Casimir bounds for spins 1/2 on a triangulated polyhedron with 14 vertices

All 14 sites have spin s = 1/2. H = Σ J Sᵢ·Sⱼ over 36 bonds:
J = 4 on 4–7, 4–9, 6–7, 6–9, 7–8, 7–10, 8–9, 9–10
J = 1 on the path 1–2–…–6, the path 10–11–…–14, 1–3, 1–4, 1–5, 2–5, 2–6, 3–6, 3–9, 4–10, 5–7, 6–8, 7–11, 8–11, 8–13, 8–14, 9–13, 10–12, 10–13, 11–14, 12–14
Bound E₀, the lowest of its 16,384 energies, by splitting H into solvable pieces.

Bounds are rounded outwards (lower ones down, upper ones up). Gaps, the slack and its shares come from the printed numbers.

If H is a sum of pieces, E₀ is at least the sum of their lowest eigenvalues. S(A) sums the spins on the sites A, so S(A)² = Σ s(s+1) + 2Σ Sᵢ·Sⱼ. Two such spins of sizes a and b, coupled to c (written a ⊗ b → c), have S(A)·S(B) = [c(c+1) − a(a+1) − b(b+1)]/2. Images are under the 8 symmetries generated by (1 2)(4 6)(8 10)(12 14), (3 5)(7 9)(11 13) and (1 14)(2 12)(3 11)(4 8)(5 13)(6 10)(7 9).

Minimizing each bond, E₀ ≥ −28×(1/2)×(1/2 + 1) − 8×4×(1/2)×(1/2 + 1) = −45. That would need S₄·S(1,3,5,7,9,10) = −6×0.75 = −4.5, below its minimum −2.

A star is a site with some of its neighbours. A linear program shares the couplings among stars:
  0.5 S₄·S(1,3,5,7,9,10) ≥ −0.5×(1/2)×(3 + 1) = −1; likewise S₆·S(2,3,5,7,8,9), S₈·S(6,7,9,11,13,14) and S₁₀·S(4,7,9,11,12,13)
  S₇·S(4,5,6,8,10,11) ≥ −(1/2)×(3 + 1) = −2; likewise S₉·S(3,4,6,8,10,13)
  0.5 S₁·S(2,3,4,5) ≥ −0.5×(1/2)×(2 + 1) = −0.75; likewise S₂·S(1,3,5,6), S₁₂·S(10,11,13,14) and S₁₄·S(8,11,12,13)
  0.5 S₃·S(1,2,4,6) ≥ −0.5×(1/2)×(2 + 1) = −0.75; likewise S₅·S(1,2,4,6), S₁₁·S(8,10,12,14) and S₁₃·S(8,10,12,14)
  2.5 S₇·S(4,6,8,10) ≥ −2.5×(1/2)×(2 + 1) = −3.75; likewise S₉·S(4,6,8,10)
Pairs in several pieces get their full J: 2×0.5 = 1 on 1–2, 1–3, 1–4, 3–4, 4–10; 2.5 + 1 + 0.5 = 4 on 4–7 (and pairs equivalent by symmetry). So E₀ ≥ −4×1 − 2×2 − 4×0.75 − 4×0.75 − 2×3.75 = −21.5. No weights do better: ⟨Sᵢ·Sⱼ⟩ = −0.25 on 1–2, 3–9, 4–10; −0.4375 on 1–3; −0.375 on 1–4, 4–7; −0.3125 on 3–4 (and images) obeys all such inequalities at this energy. But it makes S(1,2,3)² = 2.25 + 2×(−0.25 − 2×0.4375) = 0, below its minimum 0.75.

Adding triangles:
  3 S₇·S(4,6,8,10) ≥ −3×(1/2)×(2 + 1) = −4.5; likewise S₉·S(4,6,8,10)
  0.25 S(1,2,3)² ≥ 0.25×(1/2)×(3/2) = 0.1875; likewise S(1,2,5)², S(11,12,14)² and S(12,13,14)²
  0.25 S(1,3,4)² ≥ 0.25×(1/2)×(3/2) = 0.1875 [8 images]
  0.25 S(3,4,9)² ≥ 0.25×(1/2)×(3/2) = 0.1875 [8 images]
  0.25 S(4,7,10)² ≥ 0.25×(1/2)×(3/2) = 0.1875; likewise S(4,9,10)², S(6,7,8)² and S(6,8,9)²
Pairs in several pieces get their full J: 2×0.5 = 1 on 1–2, 1–3, 1–4, 3–4, 3–9, 4–10; 3 + 2×0.5 = 4 on 4–7 (and pairs equivalent by symmetry). Subtract the squares' s(s+1) terms, 18×0.75 = 13.5. So E₀ ≥ −2×4.5 + 4×0.1875 + 8×0.1875 + 8×0.1875 + 4×0.1875 − 13.5 = −18. Bicliques such as S(3,5)·S(1,2,4,6) gain nothing.

Any state's mean energy bounds E₀ from above. A collinear state with 2, 4, 6, 8, 10, 12 down frustrates 1–3, 1–5, 2–6, 3–9, 4–10, 5–7, 6–8, 7–11, 9–13, 10–12, 11–14, 13–14 and gives −8×1 − 16×0.25 + 12×0.25 = −9. In a coupled state Sᵢ acts as gᵢS(A) (projection theorem), with g = 1 at first. Joining A to B adds the energy K times the product S(A)·S(B), where K = Σ J gᵢgⱼ over the bonds between them:
  Align S(3,5,7,9) to 2: g = 1/4, inner bonds 2×1×0.25 = 0.5.
  Align S(4,6,8,10) to 2: g = 1/4, inner bonds 2×1×0.25 = 0.5.
  Align S(11,13) to 1: g = 1/2.
  Align S(12,14) to 1: g = 1/2, inner bonds 1×0.25 = 0.25.
  S₁ with S₂, 1/2 ⊗ 1/2 → 0: product (0 − 0.75 − 0.75)/2 = −0.75, K = 1, energy −0.75.
  S(11,13) with S(12,14), 1 ⊗ 1 → 0: product (0 − 2 − 2)/2 = −2, K = 4×1×(1/2)×(1/2) = 1, energy −2.
  S(3,5,7,9) with S(4,6,8,10), 2 ⊗ 2 → 0: product (0 − 6 − 6)/2 = −6, K = 4×1×(1/4)×(1/4) + 8×4×(1/4)×(1/4) = 2.25, energy −13.5.
So E₀ ≤ 2×0.5 + 0.25 − 0.75 − 2 − 13.5 = −15, with S = 0.

method | certified E₀ | relative gap to −15.1883
36 bonds | ≥ −45.000 | 196%
+ 490 stars | ≥ −21.500 | 42%
+ 24 triangles | ≥ −18.000 | 19%
+ 79 bicliques | ≥ −18.000 | 19%
+ mixtures of S(A)², S(B)², S(A)·S(B) on pairs, ≤ 6 connected sites, stars or bicliques (0.4 s) | ≥ −16.238 | 6.9%
SDP, ⟨O†O⟩ ≥ 0 for O linear in the spins (22 moments, <0.1 s) | ≥ −28.019 | 84%
SDP, O quadratic (487 moments, 0.7 s) | ≥ −15.518 | 2.2%
collinear | ≤ −9.000 | 41%
coupled | ≤ −15.000 | 1.2%
diagonalization (blocks ≤ 1001, 1 s) | −15.1884 to −15.1883 | 0

Uncertified ⟨Sᵢ·Sⱼ⟩, averaged over images, in the ground state (coupled state in brackets): 0.249 (−0.250) on 1–2, −0.471 (−0.250) on 1–3, 0.119 (0.000) on 1–4, −0.159 (−0.188) on 3–4, 0.069 (0.125) on 3–9, −0.371 (−0.375) on 4–7, 0.239 (0.250) on 4–10. The last split's slack, −15.1883 + 18 = 2.8117, divides among its pieces by how far their means in that state (from unrounded correlations) exceed their minima:
piece | mean | minimum | share with images
0.25 S(3,4,9)² | 0.332 | 0.1875 | 41%
0.25 S(1,3,4)² | 0.307 | 0.1875 | 34%
0.25 S(4,7,10)² | 0.31 | 0.1875 | 17%
0.25 S(1,2,3)² | 0.216 | 0.1875 | 4%
3 S₇·S(4,6,8,10) | −4.455 | −4.5 | 3%
Rounding makes the shares total 99%.

Diagonalization finds S = 1 for the ground state, not the coupled state's 0. It puts other total spins, led by 0, above −15.1832, so at least 0.0051 higher.